Two-electron density-matrix bounds for chloramine (H₂NCl) with N–Cl at 3.5 Å, (6e, 6o)

The model geometry is Cs, with these bond lengths in Å: N–Cl 1.75; each N–H 1.02. Angles: H1–N–H2 105°, H1–N–Cl 104°. From there N–Cl is set to 3.5 Å, the pieces moving rigidly. H is the Coulomb Hamiltonian of 6 electrons in the 6 natural orbitals of a ¹A′ CASSCF/cc-pVDZ solution, with 10 inner orbitals (8 a′, 2 a″) kept full. This finite model is defined by its integrals in double precision, and its lower bounds say nothing about the continuum.

Orbitals (Cs labels; main atomic weights):
1 (a′): σ(N–H); N 2p 53%, H 1s 35%
2 (a″): σ(N–H); N 2p 59%, H 1s 40%
3 (a′): σ(N–Cl); Cl 3p 52%, N 2p 48%
4 (a′): σ*(N–Cl); N 2p 52%, Cl 3p 48%
5 (a′): σ*(N–H); H 1s 55%, N 2p 19%
6 (a″): σ*(N–H); H 1s 58%, N 2p 37%

The determinant Φ with occupations |222000⟩ lies at −514.8374 hartree. E is H's lowest singlet eigenvalue, in millihartree (mEh) from there, and −E will be called the correlation energy. How closely does each positivity condition bound E, and what does it forbid?

Energy bounds are rounded outwards (lower ones down, upper ones up). The gaps and percentages that follow come from the printed numbers, and are rounded down where marked ≥.

⟨H⟩ is linear in the one- and two-electron density matrices (the moments), so its minimum under conditions that every state obeys is a lower bound, here certified in interval arithmetic. The minimizing moments are called the optimum. With annihilators a, occupations n = a†a and their total N, ⟨B†B⟩ ≥ 0 for any linear combination B of monomials aa (D), a†a† (Q) or a†a (G). For aaa (T1) or a†aa (T2), the three-electron terms cancel in ⟨B†B + BB†⟩ ≥ 0. The moments are spin-invariant, and obey the sum rules ⟨X(N − 6)⟩ = ⟨XS_z⟩ = 0 for X = 1 or a†a. So the 6 electrons form 6 singlet and 9 triplet pairs, as do the 6 holes. The 204 distinct moments fill blocks of these sizes.
operators | A′ | A″
D, Q, spin 0 | 13 | 8
D, Q, spin 1 | 7 | 8
G, spin 0 | 20 | 16
G, spin 1 | 20 | 16
T1, spin 1/2 | 36 | 34
T1, spin 3/2 | 8 | 12
T2, spin 1/2 | 112 | 104
T2, spin 3/2 | 44 | 46

H couples Φ by V = 224 mEh to a function with occupations |220200⟩ that lies Δ = 64 above it, so those two alone reach about Δ/2 − √(V² + Δ²/4) = −194. Full CI (95 ¹A′ functions) gives a state Ψ with the leading weights |222000⟩ 0.562, |220200⟩ 0.414, |112011⟩ 0.0051, |110211⟩ 0.0039, |202002⟩ 0.0031, |022020⟩ 0.0028 and occupations 1.978, 1.976, 1.151, 0.849, 0.024, 0.022. With such a weight, Φ may lie well above the Hartree–Fock determinant, which would make relative gaps look smaller. Ψ proves E ≤ −241.0688 and is numerically exact, so a lower bound's gap to that is its own slack. Among cheaper upper bounds, CISD (31 functions) gives −220, CISDT (64 functions) gives −220 and CISDTQ (89 functions) gives −240.81.

In the ladder, Pauli caps each spin orbital at one electron. An eigenvalue is the least value of a condition's mean square over B with coefficients of norm 1, and the last column has those below −10⁻⁵ of the next two conditions, at each optimum.
conditions | E ≥ | gap | gap over −E | seconds | eigenvalues
D | −1910 | 1668.9312 | 692% | 0.04 | Q −2.0, G −6.0
D+Pauli | −1522 | 1280.9312 | 531% | 0.03 | Q −1.0, G −2.4
DQ | −544 | 302.9312 | 126% | 0.04 | G −1.0, T1 −0.29
DG | −251.15 | 10.0812 | 4.2% | 0.06 | Q −0.080, T1 −0.078
DQG | −246.78 | 5.7112 | 2.4% | 0.08 | T1 −0.0063, T2 −0.012
DQG+T1 | −241.711 | 0.6422 | 0.27% | 0.1 | T2 −0.0045
DQG+T2 | −241.1533 | 0.0845 | 0.035% | 0.6 | –
DQG+T1+T2 | −241.1530 | 0.0842 | 0.035% | 0.7 | –

D alone lets orbital 1 [σ(N–H)] hold 2.63 electrons, and Pauli closes 23% of the D gap.

The D+Pauli optimum violates Q, for example on orbitals 1, 2 [σ(N–H)]. Take B₁ = a†₂↑a†₂↓ and B₂ = a†₁↑a†₁↓.
rounded mean of | Ψ | D+Pauli
B₁†B₁ = (1−n₂↑)(1−n₂↓) = 1 − n₂↑ − n₂↓ + n₂↑n₂↓ | 0.007 | 0.484
B₂†B₂ = (1−n₁↑)(1−n₁↓) = 1 − n₁↑ − n₁↓ + n₁↑n₁↓ | 0.006 | −0.238
B₁†B₂ = a₂↓a₂↑a†₁↑a†₁↓ = a†₁↑a†₁↓a₂↓a₂↑ | 0.004 | −0.902
The last column's −0.238 for B₂ is already impossible, and the cross term makes it worse. For B = B₁ + B₂, ⟨B†B⟩ = 0.484 − 0.238 − 2×0.902 = −1.558, against 0.021 in Ψ. In all, Q closes 76% of the D+Pauli gap. Imposing this 2×2 block alone gives E ≥ −1348, or 18% of the gain from Q. All of Q on these 2 orbitals gives E ≥ −1178, or 35% of that gain.

The DQ optimum violates G, for example on orbitals 1 [σ(N–H)], 3 [σ(N–Cl)], 4 [σ*(N–Cl)] and 5 [σ*(N–H)]. Take B₁ = a†₄↓a₃↓, B₂ = a†₃↑a₄↑ and B₃ = a†₁↑a₅↑.
rounded mean of | Ψ | DQ
B₁†B₁ = n₃↓(1−n₄↓) = n₃↓ − n₃↓n₄↓ | 0.574 | 0.559
B₂†B₂ = (1−n₃↑)n₄↑ = n₄↑ − n₃↑n₄↑ | 0.424 | 0.441
B₃†B₃ = (1−n₁↑)n₅↑ = n₅↑ − n₁↑n₅↑ | 0.009 | 0.082
B₁†B₂ = a†₃↓a₄↓a†₃↑a₄↑ = a†₃↑a†₃↓a₄↓a₄↑ | −0.493 | −0.419
B₁†B₃ = a†₃↓a₄↓a†₁↑a₅↑ = −a†₁↑a†₃↓a₅↑a₄↓ | −0.014 | −0.197
B₂†B₃ = a†₄↑a₃↑a†₁↑a₅↑ = −a†₁↑a†₄↑a₅↑a₃↑ | 0.012 | −0.118
For B = B₁ + B₂ + B₃, the last column gives ⟨B†B⟩ = 0.559 + 0.441 + 0.082 − 2×0.419 − 2×0.197 − 2×0.118 = −0.386, against 0.017 in Ψ. In all, G closes 98% of the DQ gap. Imposing this 3×3 block alone gives E ≥ −513, or 10% of the gain from G. All of G on these 4 orbitals gives E ≥ −423.1, or 41% of that gain.

The DG optimum violates Q, for example on orbitals 2 [σ(N–H)], 3 [σ(N–Cl)] and 4 [σ*(N–Cl)]. Take B₁ = a†₂↑a†₂↓ and B₂ = a†₃↑a†₄↓.
rounded mean of | Ψ | DG
B₁†B₁ = (1−n₂↑)(1−n₂↓) = 1 − n₂↑ − n₂↓ + n₂↑n₂↓ | 0.007 | 0.002
B₂†B₂ = (1−n₃↑)(1−n₄↓) = 1 − n₃↑ − n₄↓ + n₃↑n₄↓ | 0.001 | 0.001
B₁†B₂ = a₂↓a₂↑a†₃↑a†₄↓ = a†₃↑a†₄↓a₂↓a₂↑ | 0.000 | −0.030
In the last column the cross term's size exceeds the Cauchy–Schwarz limit √(0.002×0.001) = 0.001. For B = B₁ + B₂, ⟨B†B⟩ = 0.002 + 0.001 − 2×0.030 = −0.057, against 0.008 in Ψ. In all, Q closes 43% of the DG gap. Imposing this 2×2 block alone gives E ≥ −251.08, or 1.6% of the gain from Q. All of Q on these 3 orbitals gives E ≥ −250.09, or 24% of that gain.

The DQG optimum violates T1, for example on orbitals 1 [σ(N–H)], 3 [σ(N–Cl)], 4 [σ*(N–Cl)] and 5 [σ*(N–H)]. Take B₁ = a₄↓a₄↑a₁↑ and B₂ = a₅↓a₄↑a₃↑ (braces are anticommutators).
rounded mean of | Ψ | DQG
{B₁†, B₁} = n₁↑n₄↑n₄↓ + (1−n₁↑)(1−n₄↑)(1−n₄↓) = 1 − n₁↑ − n₄↑ − n₄↓ + n₁↑n₄↑ + n₁↑n₄↓ + n₄↑n₄↓ | 0.4243 | 0.4239
{B₂†, B₂} = n₃↑n₄↑n₅↓ + (1−n₃↑)(1−n₄↑)(1−n₅↓) | 0.0017 | 0.0003
{B₁†, B₂} = [n₄↑ + (1−n₄↑)]a†₁↑a†₄↓a₅↓a₃↑ = a†₁↑a†₄↓a₅↓a₃↑ | −0.0184 | −0.0354
In the last column the cross term's size exceeds the Cauchy–Schwarz limit √(0.4239×0.0003) = 0.0113. For B = B₁ + 8B₂, ⟨B†B + BB†⟩ = 0.4239 + 64×0.0003 − 16×0.0354 = −0.1233, against 0.2387 in Ψ. In all, T1 closes 89% of the DQG gap. Imposing this 2×2 block alone gives E ≥ −246.19, or 12% of the gain from T1. All of T1 on these 4 orbitals gives E ≥ −245.24, or 30% of that gain.

The DQG optimum violates T2, for example on orbitals 1 [σ(N–H)], 3 [σ(N–Cl)], 4 [σ*(N–Cl)] and 5 [σ*(N–H)]. Take B₁ = a†₃↓a₄↓a₁↑ and B₂ = a†₃↓a₅↓a₃↑.
rounded mean of | Ψ | DQG
{B₁†, B₁} = n₁↑(1−n₃↓)n₄↓ + (1−n₁↑)n₃↓(1−n₄↓) = n₃↓ − n₁↑n₃↓ + n₁↑n₄↓ − n₃↓n₄↓ | 0.4247 | 0.4241
{B₂†, B₂} = n₃↑(1−n₃↓)n₅↓ + (1−n₃↑)n₃↓(1−n₅↓) | 0.0020 | 0.0000
{B₁†, B₂} = [(1−n₃↓) + n₃↓]a†₁↑a†₄↓a₅↓a₃↑ = a†₁↑a†₄↓a₅↓a₃↑ | −0.0184 | −0.0354
In the last column B₂ has a mean square of about zero, which by Cauchy–Schwarz leaves no room for such a cross term. For B = B₁ + 8B₂, ⟨B†B + BB†⟩ = 0.4241 + 64×0.0000 − 16×0.0354 = −0.1423, against 0.2583 in Ψ. In all, T2 closes 99% of the DQG gap. Imposing this 2×2 block alone gives E ≥ −246.39, or 6.9% of the gain from T2. All of T2 on these 4 orbitals gives E ≥ −244.58, or 39% of that gain.

The DQG+T1 optimum violates T2, for example on orbitals 3 [σ(N–Cl)], 4 [σ*(N–Cl)] and 6 [σ*(N–H)]. Take B₁ = a†₃↓a₄↓a₄↑, B₂ = n₃↓a₃↑, B₃ = n₄↓a₃↑ and B₄ = n₆↓a₃↑, with {B₁†, B₄} = 0.
rounded mean of | Ψ | DQG+T1
{B₁†, B₁} = (1−n₃↓)n₄↑n₄↓ + n₃↓(1−n₄↑)(1−n₄↓) = n₃↓ − n₃↓n₄↑ − n₃↓n₄↓ + n₄↑n₄↓ | 0.9968 | 0.9962
{B₂†, B₂} = n₃↑n₃↓ + (1−n₃↑)n₃↓ | 0.5754 | 0.5782
{B₃†, B₃} = n₃↑n₄↓ + (1−n₃↑)n₄↓ | 0.4246 | 0.4222
{B₄†, B₄} = n₃↑n₆↓ + (1−n₃↑)n₆↓ | 0.0111 | 0.0114
{B₁†, B₂} = a†₄↑a†₄↓a₃↓a†₃↓a₃↓a₃↑ = a†₄↑a†₄↓a₃↓a₃↑ | −0.4926 | −0.4919
{B₁†, B₃} = a†₄↓a₄↓a₃↑a†₄↑a†₄↓a₃↓ = −a†₄↑a†₄↓a₃↓a₃↑ | 0.4926 | 0.4919
{B₂†, B₃} = n₃↑n₃↓n₄↓ + (1−n₃↑)n₃↓n₄↓ = n₃↓n₄↓ | 0.0010 | 0.0014
{B₂†, B₄} = n₃↑n₃↓n₆↓ + (1−n₃↑)n₃↓n₆↓ = n₃↓n₆↓ | 0.0062 | 0.0107
{B₃†, B₄} = n₃↑n₄↓n₆↓ + (1−n₃↑)n₄↓n₆↓ = n₄↓n₆↓ | 0.0046 | 0.0002
For B = 6B₁ + 5B₂ − 7B₃ − 4B₄, the last column gives ⟨B†B + BB†⟩ = 36×0.9962 + 25×0.5782 + 49×0.4222 + 16×0.0114 − 60×0.4919 − 84×0.4919 − 70×0.0014 − 40×0.0107 + 56×0.0002 = −0.1600, against 0.2580 in Ψ. In all, T2 closes 87% of the DQG+T1 gap. Imposing this 4×4 block alone gives E ≥ −241.698, or 2.3% of the gain from T2. All of T2 on these 3 orbitals gives E ≥ −241.690, or 3.8% of that gain.

The optima's moments, here and above, are uncertified. In this selection, n with no arrow counts both spins, and S is an orbital's spin.
rounded mean of | Ψ | DQG+T1+T2 | DQG+T1 | DQG | DQ
n₁ | 1.978 | 1.978 | 1.978 | 1.974 | 1.836
n₂ | 1.976 | 1.976 | 1.975 | 1.974 | 1.835
n₃ | 1.151 | 1.151 | 1.156 | 1.153 | 1.118
n₄ | 0.849 | 0.849 | 0.844 | 0.847 | 0.882
n₅ | 0.024 | 0.024 | 0.024 | 0.026 | 0.164
n₆ | 0.022 | 0.022 | 0.023 | 0.026 | 0.165
a†₄↑a†₄↓a₃↓a₃↑ | −0.493 | −0.492 | −0.492 | −0.494 | −0.419
a†₆↑a†₆↓a₂↓a₂↑ | −0.074 | −0.074 | −0.074 | −0.081 | −0.246
a†₅↑a†₅↓a₁↓a₁↑ | −0.070 | −0.070 | −0.071 | −0.078 | −0.214
S₅·S₆ | −0.006 | −0.006 | −0.006 | −0.008 | 0.024

So −241.1530 ≤ E ≤ −241.0688. CISD provably holds at least 220/246.78 ≥ 89.1% of the correlation energy by DQG, and 220/241.1530 ≥ 91.2% by DQG+T1+T2.